Ground-state bootstrap of a Kerr oscillator with one-photon driving

A bosonic mode a has, with no cut-off on the number of quanta,
  H = a†²a² − 4a†a − (a† + a).
Bound its lowest eigenvalue E₀ on both sides.

Bounds, including derived ones, are rounded outwards (lower ones down, upper ones up). Widths and growth factors come from the printed numbers.

Means are taken in a ground state, averaged over complex conjugation, so they are real. The equation of motion is
  [a, H] = 2a†a² − 4a − 1
For y(m, n) = ⟨a†ᵐaⁿ⟩, stationarity is the recursion
  2(m − n) y(m + 1, n + 1) + (m − n)(m + n − 5) y(m, n) + n y(m, n − 1) − m y(m − 1, n) = 0
Some of its first cases, as ⟨[O, H]⟩ = 0, are
  O = a: 2⟨a†a²⟩ − 4⟨a⟩ − 1 = 0
  O = a²: 4⟨a†a³⟩ − 6⟨a²⟩ − 2⟨a⟩ = 0
  O = a†a²: 2⟨a†²a³⟩ − 2⟨a†a²⟩ + ⟨a²⟩ − 2⟨a†a⟩ = 0
  O = a³: 6⟨a†a⁴⟩ − 6⟨a³⟩ − 3⟨a²⟩ = 0
No operator lowers the ground energy, so ⟨O†[H, O]⟩ ≥ 0:
  O = a: −2⟨a†²a²⟩ + 4⟨a†a⟩ + ⟨a⟩ ≥ 0
  O = a†: 2⟨a†²a²⟩ − ⟨a⟩ − 4 ≥ 0
  O = a†a: ⟨a⟩ ≥ 0
  O = a²: −4⟨a†³a³⟩ + 6⟨a†²a²⟩ + 2⟨a†a²⟩ ≥ 0
  O = a†²: 4⟨a†³a³⟩ + 18⟨a†²a²⟩ − 2⟨a†a²⟩ − 4⟨a⟩ − 12 ≥ 0

For a short certificate, H equals −8.58 + v†Gv, where the positive pivots of G's Gaussian elimination show that it is a sum of squares:
  v = (a², a†a, a, a†, 1), G = [0.059, 0, −0.135, 0, 0.121; 0, 0.941, 0.419, −0.284, −2.77; −0.135, 0.419, 0.5087, −0.121, −1.54; 0, −0.284, −0.121, 0.0903, 0.824; 0.121, −2.77, −1.54, 0.824, 8.4897], pivots ≈ 0.059, 0.94, 0.013, 0.0023, 0.021
So E₀ ≥ −8.58.

By themselves, squares O†O with O above degree 2 add nothing, since their leading terms can't cancel. They count in the rows that impose both ⟨O†O⟩ ≥ 0 and ⟨O†[H, O]⟩ ≥ 0. The table has the least and greatest ⟨H⟩ that the constraints allow, for all O up to a degree, from exactly checked semidefinite duals. The width between them is relative to 1.56, the best upper bound's gain over the best coherent state, whose energy is about −6.944.

constraints | free moments | lower | upper | width | seconds
squares only | 8 | −8.513 | none | — | 0.01
both, degree 2 | 7 | −8.512 | −5.91 | 1.7 | 0.03
both, degree 3 | 10 | −8.50013 | −8.471 | 0.019 | 0.05
both, degree 4 | 13 | −8.49935271 | −8.4993512 | 9.7×10⁻⁷ | 0.08

A trial state with 70 oscillator states gives E₀ ≤ −8.49935270. With constraints left out at degree 3, each bound's distance from the opposite end of the best interval, [−8.49935271, −8.49935270], grows by the factor in brackets:

restriction | lower | upper
O above degree 2 only annihilates | −8.5041 (×6.1) | −6.02 (×87)
O above degree 2 has at most one creation operator | −8.5038 (×5.7) | −6.83 (×59)
⟨O†[H, O]⟩ ≥ 0 only to degree 2, stationarity kept | −8.5019 (×3.3) | −6.92 (×56)
⟨O†O⟩ only to degree 2 | −8.5050 (×7.3) | −8.457 (×1.5)

With ⟨H⟩ at most the trial state's energy, the constraints bound other means, beside uncertified values.

mean of | certified at degree 3 | an optimum with squares only
a†a | [2.7276, 2.7310] | 2.73
a†²a² | [5.300, 5.314] | 5.29
a† + a | [2.8863, 2.8920] | 2.88
a†² + a² | [2.8135, 2.8187] | 2.74

The best coherent state, rounded to a = 1.5, gives E₀ ≤ −6.937. On the Fock states |1⟩, |2⟩, |3⟩, |4⟩, |5⟩,
  H = [−4, −√2, 0, 0, 0; −√2, −6, −√3, 0, 0; 0, −√3, −6, −2, 0; 0, 0, −2, −4, −√5; 0, 0, 0, −√5, 0],
and the vector (0.27, 0.85, 1, 0.51, 0.13) gives E₀ ≤ −8.4911. The ratio ⟨a†²a²⟩/⟨a†a⟩² is in [0.7106, 0.7143], so the number distribution is narrower than Poisson's. The variance of a + a† is in [0.905, 0.950], below the vacuum's 1.